Casimir inequalities for a spin-1 Heisenberg strip with one site, one triangle and five squares per cell

Each site n ∈ ℤ has a spin Sₙ of length 1 (ħ = 1), and

H = Σₙ [Sₙ·Sₙ₊₂ + Sₙ·Sₙ₊₃ + Sₙ·Sₙ₊₄].

Bound the ground-state energy per site, e, in exact rationals by adding angular momenta.

Bounds and percentage ranges are rounded outwards (lower ends down, upper ends up), but a fraction's decimal after ≈ is rounded to the nearest. The gap and percentages come from the printed bounds.

Averaged over n, let x = ⟨Sₙ·Sₙ₊₂⟩, y = ⟨Sₙ·Sₙ₊₃⟩ and z = ⟨Sₙ·Sₙ₊₄⟩, so that e = x + y + z. A block here is two groups of spins, with one coupling inside each and one between them. The pairs in a group of total length A add up to [A(A + 1) − Σs(s + 1)]/2, and groups of lengths A ≥ B have a scalar product in [−B(A + 1), AB]. A block's lowest level is a linear inequality on the means, and a linear program combines these.

Single bonds give x ≥ −2, y ≥ −2 and z ≥ −2, so e ≥ −2 − 2 − 2 = −6.

Blocks of three spins:
- With S₁ + S₅ of length 0, 1 or 2, S₃·(S₁ + S₅) + 2 S₁·S₅ is at least 0 − 4 = −4, −2 − 2 = −4 or −3 + 2 = −1, so x + z ≥ −2 (the last optimum had −4).
- S₄·(S₁ + S₇) ≥ −1×(2 + 1), so y ≥ −3/2 (was −2).
Then e = (x + z) + y ≥ −2 − 3/2 = −7/2 = −3.5. An optimal point is x = −1, y = −3/2, z = −1.

Blocks of four spins:
- With S₃ + S₅ of length 0, 1 or 2, 2 (S₁ + S₇)·(S₃ + S₅) + 3 S₃·S₅ is at least 0 − 6 = −6, −6 − 3 = −9 or −12 + 3 = −9, so 7x + 4z ≥ −9 (was −11).
- S₅·(S₁ + S₂ + S₈) ≥ −1×(3 + 1), so 2y + z ≥ −4.
Then e = (1/7)(7x + 4z) + (1/7)y + (3/7)(2y + z) ≥ −9/7 − 3/14 − 12/7 = −45/14 ≈ −3.2143. An optimal point is x = −5/7, y = −3/2, z = −1. Such blocks of five or six gain nothing in x, y and z alone.

Bring in the uncoupled p = ⟨Sₙ·Sₙ₊₁⟩, which must cancel in the end:
- With S₄ + S₅ of length 0, 1 or 2, 2 (S₄ + S₅)·(S₁ + S₂ + S₇ + S₈) + 5 S₄·S₅ is at least 0 − 10 = −10, −10 − 5 = −15 or −20 + 5 = −15, so 4x + 8y + 4z + 5p ≥ −15.
- With S₁ + S₃ of length 0, 1 or 2, −2 S₂·(S₁ + S₃) + S₁·S₃ is at least 0 − 2 = −2, −2 − 1 = −3 or −4 + 1 = −3, so x − 4p ≥ −3.
- S₅·(S₁ + S₂ + S₈ + S₉) ≥ −1×(4 + 1), so y + z ≥ −5/2.
Then e = (4/49)(4x + 8y + 4z + 5p) + (4/49)(7x + 4z) + (5/49)(x − 4p) + (17/49)(y + z) ≥ −60/49 − 36/49 − 15/49 − 85/98 = −307/98 ≈ −3.1327. An optimal point is x = −31/49, y = −19/14, z = −8/7, p = 29/49.

Bring in the uncoupled q = ⟨Sₙ·Sₙ₊₅⟩, r = ⟨Sₙ·Sₙ₊₆⟩ and t = ⟨Sₙ·Sₙ₊₇⟩, which must cancel in the end:
- With S₁ + S₂ + S₃ + S₇ + S₈ of length 0, 1, 2, 3, 4 or 5, 4 S₅·(S₁ + S₂ + S₃ + S₇ + S₈) + S₁·S₂ + S₁·S₃ + S₁·S₇ + S₁·S₈ + S₂·S₃ + S₂·S₇ + S₂·S₈ + S₃·S₇ + S₃·S₈ + S₇·S₈ is at least −5, −12, −14, −15, −15 or −14, so 9x + 8y + 5z + 3p + 2q + 2r + t ≥ −15.
- With S₂ + S₆ + S₈ of length 0, 1, 2 or 3, −2 S₁·(S₂ + S₆ + S₈) + S₂·S₆ + S₂·S₈ + S₆·S₈ is at least 0 − 3 = −3, −2 − 2 = −4, −4 + 0 = −4 or −6 + 3 = −3, so x + z − 2p − 2q + r − 2t ≥ −4.
- With S₃ + S₅ + S₇ of length 0, 1, 2 or 3, (S₁ + S₉)·(S₃ + S₅ + S₇) + 3 (S₃·S₅ + S₃·S₇ + S₅·S₇) is at least 0 − 9 = −9, −3 − 6 = −9, −6 + 0 = −6 or −8 + 9 = 1, so 8x + 5z + 2r ≥ −9.
- With S₂ + S₆ of length 0, 1 or 2, −S₁·(S₂ + S₆) + S₂·S₆ is at least 0 − 2 = −2, −1 − 1 = −2 or −2 + 1 = −1, so z − p − q ≥ −2.
- With S₁ + S₈ and S₂ + S₇ of lengths (0, 0), (0, 1), (0, 2), (1, 0), (1, 1), (1, 2), (2, 0), (2, 1) or (2, 2), −3 (S₁ + S₈)·(S₂ + S₇) + S₁·S₈ + 3 S₂·S₇ is at least −8, −5, 1, −7, −7, −4, −5, −8 or −8, so −6p + 3q − 6r + t ≥ −8.
- With S₁ + S₂ of length 0, 1 or 2, −2 S₈·(S₁ + S₂) + S₁·S₂ is at least 0 − 2 = −2, −2 − 1 = −3 or −4 + 1 = −3, so p − 2r − 2t ≥ −3.
Then e = (371/3631)(9x + 8y + 5z + 3p + 2q + 2r + t) + (4/3631)(x + z − 2p − 2q + r − 2t) + (36/3631)(8x + 5z + 2r) + (663/3631)(y + z) + (929/3631)(z − p − q) + (65/3631)(−6p + 3q − 6r + t) + (214/3631)(p − 2r − 2t) ≥ −5565/3631 − 16/3631 − 324/3631 − 3315/7262 − 1858/3631 − 520/3631 − 642/3631 = −21165/7262 ≈ −2.9145.

All two-group blocks of up to six among nine consecutive spins, with 8 unknowns, give e ≥ −2.7977 from 8 inequalities, a separate certificate that is not printed. The uncoupled p, q, r and t were picked with hindsight, by trying subsets of the means in this program's certificate.

From above, take products of blocks in which two groups at full length are coupled to their least total spin. The projection theorem gives the moments, and a bond between blocks has their product. Periods of 1, 2, 3, 4 and 6 sites were searched.
- Single spins, repeated every six sites: point S₁, S₂, S₃ up and S₄, S₅, S₆ down. Then x = (2×1 − 4×1)/6 = −1/3, y = −1 and z = (−4×1 + 2×1)/6 = −1/3, so e ≤ −5/3 ≈ −1.6667.
- Pairs: nothing lower was found.
- Up to four spins: nothing lower was found.

Numerically, weighted clusters of 8 spins certify e ≥ −2.767 (0.5 s), and a matrix-product state of bond dimension 32 certifies e ≤ −2.421 (1 s). The gap between the rational bounds −2.7977 (from all two-group blocks) and −5/3 is 1.13, about 47% of |e| ≈ 2.421. By the numerical bounds, the rational lower bound's own error is 2 to 34% of that gap.

The matrix-product state has x = −0.435, y = −1.165, z = −0.822, p = 0.567, q = 0.106, r = 0.781 and t = 0.749 (uncertified). Its excess over −21165/7262, which includes its own error, is the sum of each inequality's slack times its multiplier:

inequality | slack | multiplier | product
9x + 8y + 5z + 3p + 2q + 2r + t ≥ −15 | 1.879 | 371/3631 | 0.192
x + z − 2p − 2q + r − 2t ≥ −4 | 0.680 | 4/3631 | 0.001
8x + 5z + 2r ≥ −9 | 2.972 | 36/3631 | 0.029
y + z ≥ −5/2 | 0.513 | 663/3631 | 0.094
z − p − q ≥ −2 | 0.505 | 929/3631 | 0.129
−6p + 3q − 6r + t ≥ −8 | 0.979 | 65/3631 | 0.018
p − 2r − 2t ≥ −3 | 0.507 | 214/3631 | 0.030

These products, from the rounded means, add up to 0.493.

With coupling J on the z bonds, e = x + y + Jz. Keep to coupled pairs. Other blocks then matter too:
- S₄·(S₁ + S₂ + S₆ + S₇) ≥ −1×(4 + 1), so x + y ≥ −5/2.
- S₄·(S₁ + S₂ + S₇) ≥ −1×(3 + 1), so x + 2y ≥ −4.
- S₅·(S₁ + S₉) ≥ −1×(2 + 1), so z ≥ −3/2.

J | optimal x, y, z | e ≥
0 to 4/7 | −1, −3/2, −1/2 | −5/2 − (1/2)J
4/7 to 11/7 | −5/7, −3/2, −1 | −31/14 − J
11/7 to 4 | −3/7, −1, −3/2 | −10/7 − (3/2)J